A donor in a parabolic well

The confinement has ω_z = 1. In effective atomic units and without spin, H = ½p² + ½z² − 1/r. Enclose E, the lowest level with L_z = m = 2 and odd parity under z → −z, in the 3D continuum.

Bounds, including intermediate ones, are rounded outwards (lower ones down, upper ones up). Gaps and percentages come from the printed numbers.

Expanded, H = H₀ − 1/r with H₀ = ½p² + ½z². Its spectrum in the sector starts at E₀ = 1.5·1 = 1.5.

Dropping the harmonic terms leaves the Coulomb level n = 4, so E ≥ −1/32. Giving 0.095p² to the attraction puts its level n = 4 at −0.03125/0.19. Then H₀ − 0.095p² starts at 1.5·√0.81 ≥ 1.35000. Together, E ≥ 1.18552. From above, the trial function r³ e^(−λr) with nℓ = 4f has ⟨H⟩ = 0.5λ² − 0.25λ + 3.75/λ², and λ = 1.7 gives E ≤ 2.31758.

To prove E ≥ ε, show that H − ε has no negative eigenvalue. For a share t of the kinetic energy, write H − ε = [t(p² + λ²)/2 − 1/r] + W. The bracket is diagonal in the Sturmians, which are Coulomb functions with the common exponent λ and ⟨1/r⟩ = 1. Its entries are tλn − 1, with n = radial nodes + ℓ + 1, so only the first few are negative. If W ≥ 0, then W ≥ WP(PWP)⁻¹PW for any projector P (Aronszajn), and with P on a few Sturmians that leaves a finite matrix. For one function φ, with w = ⟨s, Wφ⟩ on each Sturmian s, the determinant changes sign, so that one negative eigenvalue is lifted, if ⟨φ, Wφ⟩ + Σw²/(tλn − 1) < 0. Sturmians left out of a table have w = 0.

Take t = 0.12, λ = 1.8 and ε = 1.21. Then H₀ − 0.06p² starts at 1.5·√0.88 ≥ 1.4071. That is at least ε + tλ²/2 = 1.4044, so W ≥ 0. For the single Sturmian φ with nℓ = 4f,
  Wφ = [6.336/r − 2.83 + ½z²]φ.
The table has each operator's element between s and φ at λ = 1. By scaling, w is their sum with the weights −2.83/1.8 ≈ −1.5722 and 0.5/1.8³ ≈ 0.085734, plus 6.336 for s = φ.
s (nℓ) | overlap | z² | w | tλn − 1 | w²/(tλn − 1)
4f | 4 | 30 | 2.619 | −0.136 | −50.44
5f | −√2 | −45√2/2 | −0.5046 | 0.08 | 3.183
6f | 0 | 15 | 1.286 | 0.296 | 5.587
6h | 0 | 12√5 | 2.300 | 0.296 | 17.87
7f | 0 | −√30/2 | −0.2348 | 0.512 | 0.1077
7h | 0 | −2√15 | −0.6641 | 0.512 | 0.8614
The last column and ⟨φ, Wφ⟩ = 2.619 add up to −20 < 0. That lifts the bracket's only negative entry, so E ≥ 1.21.

Now P takes all Sturmians with n ≤ N. The upper bound is Rayleigh–Ritz's in the same shells, with its own λ, and both are checked in interval arithmetic.
N | functions | λ | t | lower | upper | gap/binding | seconds, given λ
4 | 1 | 1.9 | 0.11 | 1.21 | 2.32 | 15 | 0.01
5 | 2 | 1.5 | 0.14 | 1.23 | 2.23 | 13 | 0.01
6 | 4 | 2 | 0.081 | 1.27 | 1.85 | 7.7 | 0.02
8 | 9 | 2 | 0.071 | 1.28 | 1.67 | 5.2 | 0.01
10 | 16 | 2 | 0.065 | 1.32 | 1.58 | 3.5 | 0.01
13 | 30 | 2 | 0.056 | 1.345 | 1.521 | 2.3 | 0.02
17 | 56 | 2 | 0.048 | 1.360 | 1.471 | 1.5 | 0.03
23 | 110 | 2.5 | 0.029 | 1.387 | 1.442 | 0.73 | 0.05
31 | 210 | 2.5 | 0.024 | 1.401 | 1.4296 | 0.38 | 0.1
43 | 420 | 3 | 0.0155 | 1.4183 | 1.4253 | 0.093 | 1
54 | 676 | 3 | 0.0146 | 1.4230 | 1.4247 | 0.023 | 3
The binding energy obeys 0.0753 ≤ E₀ − E ≤ 0.0770, and relative gaps use its lower end. The earlier lower bounds fall short of the best upper one by 1930% (free atom), 318% (shared kinetic energy) and 285% (one-function projection).

Keeping only the lowest angular momenta, at N = 31 and the same λ, with t searched afresh:
max ℓ | its weight in ψ at N = 54 (uncertified) | lower | upper
3 | 0.1514 | 1.21 | 2.20
5 | 0.1985 | 1.27 | 1.82
7 | 0.1830 | 1.30 | 1.66
9 | 0.1452 | 1.325 | 1.57
11 | 0.1063 | 1.340 | 1.521

The best Ritz function's moments (uncertified), with the first trial's in brackets, are ⟨1/r⟩ ≈ 0.145 (0.425), ⟨x² + y²⟩ ≈ 72.7 (5.19) and ⟨z²⟩ ≈ 1.50 (2.60).

Other levels, bounded the same way:
sector | level | lower | upper | level − E ≥ | ≤
m = 0, even in z | 1 | −0.245936 | −0.245894 | −1.670636 | −1.668894
m = 0, odd in z | 1 | 1.066234 | 1.066253 | −0.358466 | −0.356747
m = 1, even in z | 1 | 0.305137 | 0.305140 | −1.119563 | −1.117860

Varying a factor on the confining frequencies:
factor | E₀ | binding at least | at most
0.3 | 0.45 | 0.069550 | 0.069567
0.7 | 1.05 | 0.0739 | 0.0757
1 | 1.5 | 0.0753 | 0.0770